Glauber dynamics of a lattice gas on the pyrochlore lattice

Every site of the pyrochlore lattice (each site has 6 neighbours) has a particle (●) or none (○). A configuration's weight has a factor 1/2 per bond with both ends occupied and 3/2 per particle. At rate 1 each site is redrawn given the rest. Bound the generator's least nonzero decay rate Δ, for all large periodic systems whose sides are multiples of 6 cells.

All bounds and ranges are rounded outwards (lower limits down, upper ones up). The percentage width comes from the printed bounds.

Dobrushin's bound. A one-site difference between two coupled copies heals at rate 1. It spreads to a neighbour no faster than its influence, the total variation by which it changes that neighbour's law. So Δ ≥ 1 − Σ influence. Throughout, outside neighbours are treated as independent, even if shared or adjacent, which only adds cases. A site's law, as one neighbour (the partner) changes, with one row for each value of its odds:
other neighbours | odds ●:○ without the partner | P(●) if the partner is ●, ○ | influence
●●●●● | 3:64 | 3/131, 3/67 | 192/8777
●●●●○ | 3:32 | 3/67, 3/35 | 96/2345
●●●○○ | 3:16 | 3/35, 3/19 | 48/665
●●○○○ | 3:8 | 3/19, 3/11 | 24/209
●○○○○ | 3:4 | 3/11, 3/7 | 12/77
○○○○○ | 3:2 | 3/7, 3/5 | 6/35
Here 1 − (6·6/35) is −1/35, so it fails.

Pairs. Minus the generator is a sum H of projectors hₓ = 1 − (conditional average over site x), which commute unless adjacent, so H² ≥ H + Σ{h,h′} over bonds. Also {h,h′} ≥ −c(h + h′), with c the two sites' maximal correlation given the rest. The largest distinct values:
their odds without each other | joint weights | c²
3:2, 3:2 | [[9,12], [12,8]] | 72²/(21·20·21·20) = 36/1225
So the largest c equals the largest influence, and this gains nothing on Dobrushin.

The coefficient of h may depend on the other sites, which h leaves alone. An exact check shows {h,h′} + ah + a′h′ ≥ 0 with these a, listed by the site's odds without its partner, for partner ●, ○:
3:64 → 0.137, 0.02; 3:32 → 0.161, 0.036; 3:16 → 0.188, 0.061; 3:8 → 0.214, 0.094; 3:4 → 0.224, 0.124; 3:2 → 0.204, 0.137
Over its bonds, a site's a add up to 6·0.137 = 0.822 amid ●●●●●●; 0.02 + 5·0.161 = 0.825 amid ●●●●●○; 2·0.036 + 4·0.188 = 0.824 amid ●●●●○○; 3·0.061 + 3·0.214 = 0.825 amid ●●●○○○; 4·0.094 + 2·0.224 = 0.824 amid ●●○○○○; 5·0.124 + 0.204 = 0.824 amid ●○○○○○; 6·0.137 = 0.822 amid ○○○○○○. The largest possible sum is 0.825, so Δ ≥ 0.175.

Clusters. A semidefinite program shares the products in H² among the bonds and the connected sets of k sites, so that each set's Σb{h,h′} + Σah is ≥ 0 for every boundary. Then Δ ≥ 1 − Σa, summed over the sets that contain a site.
k | shapes | boundary cases | Δ ≥ (each a constant) | Δ ≥ (each a depends on the neighbours) | unknowns in the latter | seconds
2 | 1 | 21 | fails (≈ −0.029) | 0.178 | 12 | 0.03
3 | 2 | 161 | 0.487 | 0.541 | 57 | 0.4
4 | 3 | 881 | 0.662 | 0.685 | 125 | 9.8
Without the positive products of non-neighbours, k = 4 gives 0.685.

Upper bound. Δ ≤ ⟨H²⟩/⟨H⟩ for any test function. Take Σεₓuₓ, with u = 1, 0 on ●, ○ and ε having phases in multiples of π/3 whose differences have mean cosine −1/3 (averaging over the pattern's symmetric images gives every such bond that mean). With dₓ = hₓuₓ, the ratio is 1 + 2Σ_bonds Re(ε*ε′)⟨dd′⟩/Σ_sites |ε|²⟨d²⟩. Each average lies between its extremes over all boundary conditions of a surrounding patch:
patch | ⟨d²⟩ | ⟨dd′⟩ | Δ ≤
10 sites (0.02 s) | 0.164 to 0.233 | 0.0189 to 0.0372 | 0.838
14 sites (0.02 s) | 0.166 to 0.228 | 0.0195 to 0.0353 | 0.829
20 sites (0.3 s) | 0.17 to 0.217 | 0.0203 to 0.0327 | 0.813
Per cell, the last is 1 + (−8·0.0203)/(4·0.217). So 0.685 ≤ Δ ≤ 0.813, a width of 16% of the upper bound.